Certifying the spin gap of a C₁₂H₁₀ anion with two pentagons in the extended Hubbard model

The neutral parent is C₁₂H₁₀, with the SMILES C=C1C=C2C(=C)C(=C)C=C2C1=C. Its 12 carbons, numbered in that order, have one π orbital each, and the 13 bonds are 1–2–3–4–5–6, 7–8, 9–10–11–12, 2–11, 4–10, 5–7 and 7–9. The Hamiltonian is H = −Σ tᵢⱼhᵢⱼ + U Σ nᵢ↑nᵢ↓ + V Σ (nᵢ − 1)(nⱼ − 1), where hᵢⱼ = Σσ (c†ᵢσ cⱼσ + h.c.) hops along a bond. The hopping tᵢⱼ is 1.1 on 1–2, 3–4, 5–6, 7–8, 9–10 and 11–12, and 0.9 on the other bonds, with U = 3 and V = 0.5 on the bonds.

For 13 π electrons in this finite lattice model, E(S) is the lowest energy with total spin S. Which spin lies lowest, and by how much?

Bounds are rounded outwards (lower ones down, upper ones up). Gaps and percentages come from the rounded numbers.

The Hückel levels are −2.418, −1.824, −1.318, −1.047, −0.841, −0.360, 0.462, 0.556, 0.868, 1.793, 2.053 and 2.076, so 13 free electrons leave an open shell, with one in the orbital at 0.462. Atom by atom, the frontier orbital is (0.38, −0.16, −0.45, 0.32, 0.07, −0.16, −0.16, 0.38, −0.45, 0.32, 0.07, −0.16) at 0.462. The table has the first four of the six possible spins.

S | multiplets | free electrons | E(S) ≤ (Lanczos vector)
1/2 | 339,768 | −15.15 | −7.255
3/2 | 283,140 | −14.24 | −6.713
5/2 | 94,380 | −12.53 | −5.709
7/2 | 13,728 | −9.69 | −3.792

The trial states suggest Δ = E(3/2) − E(1/2) ≈ 0.542, but a positive lower bound on Δ needs a lower bound on E(3/2) above −7.255. We minimize ⟨H⟩ over moments for which ⟨A†B⟩ is a positive semidefinite matrix, and verify the dual solution in interval arithmetic. The sector enters as ⟨A†Z⟩ = 0 for Z = Σnᵢ − 13 and the total Sᶻ − S and S⁺, which annihilate a multiplet's top state. Moments are averaged over the symmetry (1↔8, 2↔7, 3↔9, 4↔10, 5↔11, 6↔12). Rung 0 draws A and B from 1, cᵢσ, nᵢ, nᵢ↑nᵢ↓, cᵢ↑cᵢ↓ and the spins Sᵢ, and each later rung adds a family, all together with adjoints, spin-rotated images and i ↔ j.

rung | added | moments | seconds | E(1/2) ≥ | E(3/2) ≥ | Δ ≥ | Δ ≤
0 | – | 468 and 468 | 0.7 | −12.509 | −11.633 | −4.378 | 5.796
1 | nᵢ↓cᵢ↑ on the 12 atoms | 672 and 672 | 1.1 | −9.136 | −8.529 | −1.274 | 2.423
2 | c†ᵢσ cⱼσ′ and cᵢσ cⱼσ′ on the 13 bonds | 1954 and 1954 | 17 | −8.270 | −7.641 | −0.386 | 1.557
3 | Sᶻᵢcⱼ↑ + S⁻ᵢcⱼ↓ on the 13 bonds | 2718 and 2718 | 31 | −7.866 | −7.334 | −0.079 | 1.153
4 | nᵢcⱼ↑ on the 13 bonds | 3986 and 3986 | 86 | −7.696 | −7.131 | 0.124 | 0.983

Rung 4 is the first to prove Δ > 0, and the last bracket is 158% as wide as the expected gap. For the other spins, rung 2 without the condition on S⁺ gives E(S) ≥ −6.424 for all S ≥ 5/2. So the ground state is a doublet, and these bounds put every other spin at least 0.124 higher. The differences of each rung's two lower bounds, 0.607, 0.629, 0.532 and 0.565 from rung 1 on, are only estimates. At rung 2, a rotation-invariant mixture with only ⟨S²⟩ ≥ 15/4 has 842 moments and gives E(3/2) ≥ −8.339, a loss of 0.698. Keeping Sᶻ = 3/2 but dropping the condition on S⁺ gives −7.645, a loss of 0.004.

Some uncertified moments at rung 4, beside the symmetry-averaged trial states', are:

moment | S = 1/2, optimum | S = 1/2, trial | S = 3/2, optimum | S = 3/2, trial
⟨Sᶻ₁⟩ | 0.100 | 0.110 | 0.268 | 0.291
⟨Sᶻ₂⟩ | −0.005 | −0.020 | 0.009 | −0.011
⟨Sᶻ₃⟩ | 0.071 | 0.138 | 0.161 | 0.182
⟨Sᶻ₄⟩ | 0.027 | 0.028 | 0.075 | 0.084
⟨Sᶻ₅⟩ | 0.002 | 0.014 | 0.022 | 0.002
⟨Sᶻ₆⟩ | 0.055 | −0.020 | 0.216 | 0.202
⟨h₁₂⟩ | 1.332 | 1.416 | 1.121 | 1.135
⟨h₂₃⟩ | 0.902 | 0.860 | 0.971 | 1.022
⟨h₂,₁₁⟩ | 0.705 | 0.594 | 0.814 | 0.737
⟨h₃₄⟩ | 1.218 | 1.216 | 1.064 | 1.000
⟨h₄₅⟩ | 0.777 | 0.687 | 0.861 | 0.842
⟨h₄,₁₀⟩ | 0.829 | 0.929 | 0.870 | 0.960
⟨h₅₆⟩ | 1.409 | 1.529 | 1.187 | 1.267
electrons per orbital at −0.841 | 1.847 | 1.855 | 1.732 | 1.809
electrons per orbital at −0.360 | 1.709 | 1.807 | 1.200 | 1.089
electrons per orbital at 0.462 | 0.704 | 1.010 | 0.887 | 0.993
electrons per orbital at 0.556 | 0.581 | 0.230 | 0.905 | 0.939
electrons per orbital at 0.868 | 0.203 | 0.162 | 0.351 | 0.223

For other values of V the first rungs give these lower bounds on Δ.

V | E(1/2) ≤ | E(3/2) ≤ | difference | rung 1 | rung 2
0 | −6.578 | −6.101 | 0.477 | −0.527 | −0.342
0.375 | −7.072 | −6.548 | 0.524 | −1.075 | −0.374
0.75 | −7.655 | −7.072 | 0.583 | −1.697 | −0.412
1.5 | −9.242 | −8.460 | 0.782 | −3.339 | −0.566
3 | −16.902 | −14.244 | 2.658 | −5.834 | −0.396